Ground state of 6 particles with the Coulomb repulsion 1/r in a hard-walled disc

6 identical classical particles are confined to the disc ρ ≤ 1 in 2 dimensions. Each of the 15 pairs adds v = 1/r, with r the straight-line distance. Enclose the lowest energy E₀ over all configurations.

Bounds are rounded outwards (lower ones down, upper ones up). Gaps come from the printed bounds.

The tangent in r² at r = 1.55 gives v ≥ 0.96774 − 0.13427r² (rounded outwards). All points lie in a ball of squared radius 1, so Σ_pairs r² ≤ 36, and E₀ ≥ 9.68. A regular 6-gon at ρ = 1 has the distances 1, 1.732, 2. Unrounded, they give v = 1.000000, 0.5773503, 0.5000000, so E₀ ≤ 10.96411.

The best of 600 numerical descents (6 mirror lines), with its particles grouped by ρ, and with distances and energies from the unrounded positions:
particles | ρ | azimuths φ (°) | nearest r | Σv within
6 | 1 | 0 60 120 180 240 300 | 1 | 10.964102
The total, verified and rounded up, gives E₀ ≤ 10.96411.

Let K(x, x′) = Σ_m K_m(ρ, ρ′) cos m(φ − φ′). If each K_m is a positive semidefinite form in a few functions of ρ, then Σ_ij K, with i = j included, is a sum of squares. Subtracting it and sharing the one-body terms among the pairs gives E₀ ≥ 15 min [v − 2K(x, x′) + W(x) + W(x′)] with W = −K(x, x)/5. With functions adapted to the trial configuration above, a semidefinite program picks K at sampled positions, and the minimum is then bounded rigorously on small cells that cover all positions. Its dual, the relaxed optimum, is a pair distribution that no configuration need have. The table gives its (uncertified) particle count and mean ρ. Gaps are relative to 6a|v′(a)| = 6.00, with a = 1.00 the median nearest distance.
functions for m = 0, 1, … | relaxed optimum | lower bound | gap | seconds
2 1 1 | 6 at 1 | 10.535 | 7.2% | 4.5
3 1 1 1 | 6 at 1 | 10.8696 | 1.6% | 4.7
4 2 2 2 1 1 | 6 at 1 | 10.96374 | 0.0062% | 3.9

A harmonic costs nothing on a thin ring where its own sum vanishes. On the trial's largest row, the unrounded angles give Σ_ij cos m(φ − φ′) = 0 for m = 1 to 5. Most of the best kernel's gap of 0.00037 is lost in passing from sampled positions to whole cells.

In all, 10.96374 ≤ E₀ ≤ 10.96411, a gap of 0.0062% against the tangent's 21%.